Casimir bounds for Fe₁₀ as a 10-site fragment of the body-centred cubic lattice

All 10 sites are Fe³⁺ (s = 5/2). H = Σ J Sᵢ·Sⱼ over 16 bonds (model values, cm⁻¹):
J = 30 on 1–4, 1–5, 2–5, 2–6, 4–7, 4–9, 5–7, 5–8, 6–8, 6–10
J = 20 on 5–9, 5–10
J = 10 on 1–3, 2–3, 3–7, 3–8
Bound E₀, the lowest of its 6.0×10⁷ energies, by splitting H into solvable pieces.

Bounds are rounded outwards (lower ones down, upper ones up). Gaps, the slack and its shares come from the printed numbers.

If H is a sum of pieces, E₀ is at least the sum of their lowest eigenvalues. S(A) sums the spins on the sites A, so S(A)² = Σ s(s+1) + 2Σ Sᵢ·Sⱼ. Two such spins of sizes a and b, coupled to c (written a ⊗ b → c), have S(A)·S(B) = [c(c+1) − a(a+1) − b(b+1)]/2. Images are under the 8 symmetries generated by (2 8) and (1 2)(4 6)(7 8)(9 10).

Minimizing each bond, E₀ ≥ −4×10×(5/2)×(5/2 + 1) − 10×30×(5/2)×(5/2 + 1) − 2×20×(5/2)×(5/2 + 1) = −3325. That would need S₅·S(1,2,7,8,9,10) = −6×8.75 = −52.5, below its minimum −40.

A star is a site with some of its neighbours. A linear program shares the couplings among stars:
  20 S₅·S(1,2,7,8,9,10) ≥ −20×(5/2)×(15 + 1) = −800
  10 S₃·S(1,2,7,8) ≥ −10×(5/2)×(10 + 1) = −275
  10 S₅·S(1,2,7,8) ≥ −10×(5/2)×(10 + 1) = −275
  30 S₄·S(1,7,9) ≥ −30×(5/2)×(15/2 + 1) = −637.5; likewise S₆·S(2,8,10)
Pairs in several pieces get their full J: 20 + 10 = 30 on 1–5 (and pairs equivalent by symmetry). So E₀ ≥ −800 − 275 − 275 − 2×637.5 = −2625. Bicliques such as S(3,5)·S(1,2,7,8) gain nothing.

Any state's mean energy bounds E₀ from above. A collinear state with 3, 4, 5, 6 down satisfies every bond and gives −10×187.5 − 2×125 − 4×62.5 = −2375. In a coupled state Sᵢ acts as gᵢS(A) (projection theorem), with g = 1 at first. Joining A to B adds the energy K times the product S(A)·S(B), where K = Σ J gᵢgⱼ over the bonds between them:
  Align S(1,7,9) to 15/2: g = 1/3.
  Align S(2,8,10) to 15/2: g = 1/3.
  Align S(3,5) to 5: g = 1/2.
  S(2,8,10) with S₆, 15/2 ⊗ 5/2 → 5: product (30 − 63.75 − 8.75)/2 = −21.25, K = 3×30×(1/3) = 30, energy −637.5; g scales by (63.75 − 21.25)/30 = 17/12 and −5/12.
  S(1,7,9) with S₄, 15/2 ⊗ 5/2 → 5: product (30 − 63.75 − 8.75)/2 = −21.25, K = 3×30×(1/3) = 30, energy −637.5; g scales by (63.75 − 21.25)/30 = 17/12 and −5/12.
  S(1,4,7,9) with S(2,6,8,10), 5 ⊗ 5 → 10: product (110 − 30 − 30)/2 = 25, K = 0, energy 0; g scales by 1/2 and 1/2.
  S(1,2,4,6…10) with S(3,5), 10 ⊗ 5 → 5: product (30 − 110 − 30)/2 = −55, K = 4×10×(17/72)×(1/2) + 4×30×(17/72)×(1/2) + 2×20×(17/72)×(1/2) = 425/18, energy −23375/18.
So E₀ ≤ −2×637.5 − 23375/18 = −46325/18, with S = 5.

method | certified E₀ | relative gap to −2590.50
16 bonds | ≥ −3325.0 | 28%
+ 94 stars | ≥ −2625.0 | 1.3%
+ 23 bicliques | ≥ −2625.0 | 1.3%
+ mixtures of S(A)², S(B)², S(A)·S(B) (0.4 s) | ≥ −2625.0 | 1.3%
SDP, ⟨O†O⟩ ≥ 0 for O linear in the spins (17 moments, <0.1 s) | ≥ −3325.1 | 28%
SDP, O quadratic (290 moments, 0.2 s) | ≥ −2591.25 | 0.029%
collinear | ≤ −2375.0 | 8.3%
coupled | ≤ −2573.6 | 0.65%
matrix-product state (80 multiplets kept, S = 5, 2 s) | ≤ −2590.50 | 0

Uncertified ⟨Sᵢ·Sⱼ⟩, averaged over images, in the matrix-product state (coupled state in brackets): −6.72 (−6.49) on 1–3, −6.98 (−7.08) on 1–4, −6.66 (−6.49) on 1–5, −7.15 (−7.08) on 4–9, −6.43 (−6.49) on 5–9. The last split's slack, −2590.5 + 2625 = 34.5, divides among its pieces by how far their means in that state (from unrounded correlations) exceed their minima:
piece | mean | minimum | share with images
20 S₅·S(1,2,7,8,9,10) | −789.6 | −800 | 30%
30 S₄·S(1,7,9) | −633.0 | −637.5 | 26%
10 S₅·S(1,2,7,8) | −266.3 | −275 | 25%
10 S₃·S(1,2,7,8) | −268.6 | −275 | 19%